Three strictly correlated electrons in a dot of 9 squares

In the continuous plane, the density ρ is constant on unit squares, listed with their lowest corners: A (0,0) 0.2, B (1,0) 0.6, C (2,0) 0.4, D (3,0) 0.1, E (0,1) 0.2, F (1,1) 0.3, G (0,2) 0.4, H (1,2) 0.2, J (2,2) 0.6. Pairs at distance d repel with w = 1/d. V is the least mean repulsion of any plan, a joint distribution of the 3 positions with density ρ.

Bounds on V are rounded outwards (lower ones down, upper ones up). Gaps come from the printed numbers.

With ∫rρ = (4.9, 4.4) and ∫r²ρ = 19.600, the mean d² of a pair is at most (19.600 − 43.37/3) ≈ 5.143, which would need a fixed centre of mass. As w is falling and convex in d², V ≥ 1.322.

A plan on cell centres becomes a continuous one, with the same distances, when all particles slide together across their cells. This one gives V ≤ 1.574:
probability | cells | d² | repulsion, rounded
0.1 | ACF | 4, 2, 2 | 0.5000 + 0.7071 + 0.7071 = 1.9142
0.1 | ACH | 4, 5, 5 | 0.5000 + 0.4472 + 0.4472 = 1.3944
0.1 | BDH | 4, 4, 8 | 0.5000 + 0.5000 + 0.3536 = 1.3536
0.2 | BEJ | 2, 5, 5 | 0.7071 + 0.4472 + 0.4472 = 1.6015
0.3 | BGJ | 5, 5, 4 | 0.4472 + 0.4472 + 0.5000 = 1.3944
0.1 | CFG | 2, 8, 2 | 0.7071 + 0.3536 + 0.7071 = 1.7678
0.1 | CFJ | 2, 4, 2 | 0.7071 + 0.5000 + 0.7071 = 1.9142

For a lower bound, take any plan and round each coordinate up or down at random, independently and without bias, to a mesh of spacing h. That adds a variance of h²/6 on average, so if w″ ≤ κ the repulsion rises by at most κh²/6 for each pair and axis, or κh² in all. Lowering 1/d to (3c² − d²)/(2c³) for d < c makes κ = 2/c³. Whatever the plan, each cell's weight goes equally to its corners, giving node occupations m. So for any potential u on the nodes, the rounded plan costs at least the mesh bound, Σmu + min(repulsion − Σu), minimized over all their configurations. For h = 1 and c = 2.3, with an optimal u rounded:
y = 0, x = 0, 1, 2, 3, 4: m = 0.05, 0.2, 0.25, 0.125, 0.025; u = 0.103, 0.289, 0.31, 0.162, 0
y = 1, x = 0, 1, 2, 3, 4: m = 0.1, 0.325, 0.325, 0.125, 0.025; u = 0.25, 0.467, 0.505, 0.31, 0.064
y = 2, x = 0, 1, 2, 3: m = 0.15, 0.275, 0.275, 0.15; u = 0.25, 0.467, 0.496, 0.31
y = 3, x = 0, 1, 2, 3: m = 0.1, 0.15, 0.2, 0.15; u = 0.085, 0.271, 0.31, 0.162
Rounded down, Σmu is 1.0262 and the minimum is 0.2626, with particles at (1, 1), (4, 1) and (1, 2).

Finer meshes, with upper bounds from sliding plans across cells of side h (the best of which stands for V in gap/V), give
h | nodes | c | mesh bound | κh², rounded up | V ≥ | V ≤ | gap/V | time
1 | 18 | 2.3 | 1.288 | 0.165 | 1.123 | 1.574 | 31% | 0.03 s
1/2 | 53 | 2 | 1.378 | 0.063 | 1.315 | 1.468 | 11% | 0.06 s
1/3 | 106 | 1.9 | 1.399 | 0.033 | 1.366 | 1.450 | 5.8% | 0.2 s
1/4 | 177 | 1.8 | 1.413 | 0.022 | 1.391 | 1.444 | 3.7% | 0.8 s
1/6 | 373 | 1.8 | 1.416 | 0.010 | 1.406 | 1.440 | 2.4% | 6 s

Averages over the finest plan (uncertified):
one electron in | the others' centre | nearest neighbour
A, around (0.5, 0.5) | (2.0, 1.7) | 1.9
B, around (1.5, 0.5) | (1.7, 2.1) | 1.8
C, around (2.5, 0.5) | (1.3, 1.8) | 1.8
D, around (3.5, 0.5) | (1.2, 1.6) | 2.2
E, around (0.5, 1.5) | (2.2, 1.5) | 1.9
F, around (1.5, 1.5) | (1.8, 1.4) | 1.7
G, around (0.5, 2.5) | (2.0, 1.1) | 2.0
H, around (1.5, 2.5) | (1.7, 0.6) | 1.9
J, around (2.5, 2.5) | (1.2, 1.1) | 2.0